Ground-state bootstrap of a chain of quartic oscillators

On the whole of ℝ³, with ħ = 1, H = ½(p_x² + p_y² + p_z²) + V and
  V = (x² + y² + z²) + 0.5(x⁴ + y⁴ + z⁴) + 0.25[(x − y)⁴ + (y − z)⁴].
Bound the ground energy E₀ on both sides.

Bounds, including derived ones, are rounded outwards (lower ones down, upper ones up). Widths, growth factors and percentages come from the printed numbers, and keep two significant digits.

Expanded, V = 0.75x⁴ − x³y + 1.5x²y² − xy³ + y⁴ − y³z + 1.5y²z² − yz³ + 0.75z⁴ + x² + y² + z². The ground state is invariant under (x, y, z) → (−x, −y, −z) and (x, z) → (z, x). The partial derivatives of V are
  V_x = 3x³ − 3x²y + 3xy² − y³ + 2x
  V_y = −x³ + 3x²y − 3xy² + 4y³ − 3y²z + 3yz² − z³ + 2y
  V_z = −y³ + 3y²z − 3yz² + 3z³ + 2z
Stationarity, ⟨[H, O]⟩ = 0, gives
  O = xp_x: ⟨p_x²⟩ = 3⟨x⁴⟩ − 3⟨x³y⟩ + 3⟨x²y²⟩ − ⟨xy³⟩ + 2⟨x²⟩
  O = yp_y: ⟨p_y²⟩ = −⟨x³y⟩ + 3⟨x²y²⟩ − 3⟨xy³⟩ + 4⟨y⁴⟩ − 3⟨y³z⟩ + 3⟨y²z²⟩ − ⟨yz³⟩ + 2⟨y²⟩
  O = xp_y − yp_x: −⟨x⁴⟩ + ⟨xy³⟩ − 3⟨xy²z⟩ + 3⟨xyz²⟩ − ⟨xz³⟩ + ⟨y⁴⟩ = 0
  O = yp_z − zp_y: ⟨x³z⟩ − 3⟨x²yz⟩ + 3⟨xy²z⟩ − ⟨y⁴⟩ − ⟨y³z⟩ + ⟨z⁴⟩ = 0
So E₀ = ⟨ε⟩, with ε = 2.25x⁴ − 3x³y + 4.5x²y² − 3xy³ + 3y⁴ − 3y³z + 4.5y²z² − 3yz³ + 2.25z⁴ + 2x² + 2y² + 2z².

Every state has ⟨O†O⟩ ≥ 0, and the ground state also has ⟨O†[H, O]⟩ ≥ 0, as O cannot lower its energy. For O = ∂_x + W, with a polynomial W, these are ⟨P⟩ ≥ 0 and ⟨N⟩ ≥ 0, where
  P = xV_x + W² − W_x, N = ½V_xx − 2WV_x + 0.5|∇W|², and likewise in the other variables.

From below:
  O = ∂_x + 1.7x − 0.1y: P₁ = 3x⁴ − 3x³y + 3x²y² − xy³ + 4.89x² − 0.34xy + 0.01y² − 1.7
  O = ∂_y − 0.1x + 1.9y − 0.1z: P₂ = −x³y + 3x²y² − 3xy³ + 4y⁴ − 3y³z + 3y²z² − yz³ + 0.01x² − 0.38xy + 0.02xz + 5.61y² − 0.38yz + 0.01z² − 1.9
  O = ∂_z − 0.1y + 1.7z: P₃ = −y³z + 3y²z² − 3yz³ + 3z⁴ + 0.01y² − 0.34yz + 4.89z² − 1.7
  ε − 0.5P₁ − 0.5P₂ − 0.5P₃ = 0.75x⁴ − x³y + 1.5x²y² − xy³ + y⁴ − y³z + 1.5y²z² − yz³ + 0.75z⁴ − 0.45x² + 0.36xy − 0.01xz − 0.815y² + 0.36yz − 0.45z² + 2.65
This equals 2.44 + vᵀGv, where the positive pivots of G's Gaussian elimination show that it is a sum of squares:
  v = (z², yz, y², xz, xy, x², 1), G = [0.75, −0.5, 0.44, 0, 0.07, −0.11, −0.225; −0.5, 0.62, −0.5, −0.07, −0.02, 0.07, 0.18; 0.44, −0.5, 1, 0.02, −0.5, 0.44, −0.4075; 0, −0.07, 0.02, 0.22, −0.07, 0, −0.005; 0.07, −0.02, −0.5, −0.07, 0.62, −0.5, 0.18; −0.11, 0.07, 0.44, 0, −0.5, 0.75, −0.225; −0.225, 0.18, −0.4075, −0.005, 0.18, −0.225, 0.21], pivots ≈ 0.75, 0.29, 0.59, 0.20, 0.11, 0.29, 0.013
Hence E₀ ≥ 2.44.

From above:
  O = ∂_x + 2.4x − 0.1y: N₄ = −14.4x⁴ + 15x³y − 15x²y² + 5.4xy³ − 0.2y⁴ − 5.1x² − 2.6xy + 1.5y² + 3.885
  O = ∂_y − 0.1x + 2.7y − 0.1z: N₅ = −0.2x⁴ + 6x³y − 0.2x³z − 16.8x²y² + 0.6x²yz + 17xy³ − 1.2xy²z + 0.6xyz² − 0.2xz³ − 21.6y⁴ + 17y³z − 16.8y²z² + 6yz³ − 0.2z⁴ + 1.5x² − 2.6xy − 4.8y² − 2.6yz + 1.5z² + 4.655
  O = ∂_z − 0.1y + 2.4z: N₆ = −0.2y⁴ + 5.4y³z − 15y²z² + 15yz³ − 14.4z⁴ + 1.5y² − 2.6yz − 5.1z² + 3.885
  −ε − 0.22N₄ − 0.19N₅ − 0.22N₆ = 0.956x⁴ − 1.44x³y + 0.038x³z + 1.992x²y² − 0.114x²yz − 1.418xy³ + 0.228xy²z − 0.114xyz² + 0.038xz³ + 1.192y⁴ − 1.418y³z + 1.992y²z² − 1.44yz³ + 0.956z⁴ − 1.163x² + 1.066xy − 1.748y² + 1.066yz − 1.163z² − 2.59385
This equals −3.35 + vᵀGv:
  v = (z², yz, y², xz, xy, x², 1), G = [0.956, −0.72, 0.65, 0.019, −0.09, −0.02, −0.5815; −0.72, 0.692, −0.709, 0.033, 0.18, −0.09, 0.533; 0.65, −0.709, 1.192, −0.066, −0.709, 0.65, −0.874; 0.019, 0.033, −0.066, 0.04, 0.033, 0.019, 0; −0.09, 0.18, −0.709, 0.033, 0.692, −0.72, 0.533; −0.02, −0.09, 0.65, 0.019, −0.72, 0.956, −0.5815; −0.5815, 0.533, −0.874, 0, 0.533, −0.5815, 0.75615], pivots ≈ 0.96, 0.15, 0.43, 0.024, 0.049, 0.078, 0.016
Hence E₀ ≤ 3.35.

Give weight 1 to x, y and z and weight 2 to each momentum. Both conditions, for all O up to a total weight, and stationarity, for products of two such O, form a semidefinite program in the moments. Its least and greatest ⟨H⟩ bound E₀, and its duals are checked exactly. The width between the bounds is relative to the zero-point energy, E₀ − min V ≈ 2.82.

constraints | free moments | lower | upper | width | seconds
⟨V⟩ with position moments only | 13 | 0 | none | — | 0.03
weight 2, without ⟨O†[H, O]⟩ ≥ 0 | 12 | 2.52 | none | — | 0.04
weight 2 (13 operators) | 12 | 2.52 | 3.28 | 0.27 | 0.07
weight 3 (32 operators) | 32 | 2.8170 | 2.841 | 0.0085 | 0.2
weight 4 (71 operators) | 65 | 2.8183916 | 2.81855 | 5.6×10⁻⁵ | 1
weight 5 (140 operators) | 129 | 2.81839593 | 2.81839604 | 3.9×10⁻⁸ | 7

Trial states give E₀ ≤ 2.857 (Hartree product) and E₀ ≤ 2.81839595 (24 oscillator states a variable). The bootstrap's upper bound passes the first at weight 3.

With constraints left out at weight 4, each bound's distance from the opposite end of the best interval, [2.81839593, 2.81839595], grows by the factor in brackets:

restriction | lower | upper
no product of two momenta | 2.818355 (×9.4) | 2.81856 (×1.1)
no O above weight 2 mixes three variables | 2.8183901 (×1.3) | 2.81858 (×1.2)
⟨O†[H, O]⟩ ≥ 0 only to weight 3, stationarity kept | 2.8170 (×320) | 2.841 (×150)
⟨O†O⟩ only to weight 3 | 2.81755 (×190) | 2.8223 (×25)
no O of weight 4 acts on y | 2.81789 (×120) | 2.8279 (×62)

The same constraints bound other means. The further columns are uncertified.

mean of | certified at weight 4 | a loose optimum at weight 2, without ⟨O†[H, O]⟩ ≥ 0 | Hartree product state
x² | [0.24087, 0.24095] | 0.28 | 0.23
y² | [0.22099, 0.22109] | 0.25 | 0.21
xy | [0.02690, 0.02697] | 0.019 | 0 within 10⁻⁴
xz | [0.005070, 0.005102] | 0.0041 | 0 within 10⁻⁴
x⁴ | [0.16545, 0.16553] | 0.090 | 0.15
p_x² | [1.05918, 1.05931] | 0.91 | 1.08

The variance of y is at least 0.22, so the dipole sum rule makes its polarizability at least 4 × 0.22² ≥ 0.193. A Gaussian with variances 0.23, 0.21 and 0.23 gives E₀ ≤ 2.8675, above the best upper bound by 1.7% of the zero-point energy. The harmonic approximation min V + ½Σω, with min V ≈ 0 and ω ≈ 1.41, 1.41, 1.41, gives 2.115, which is provably too low.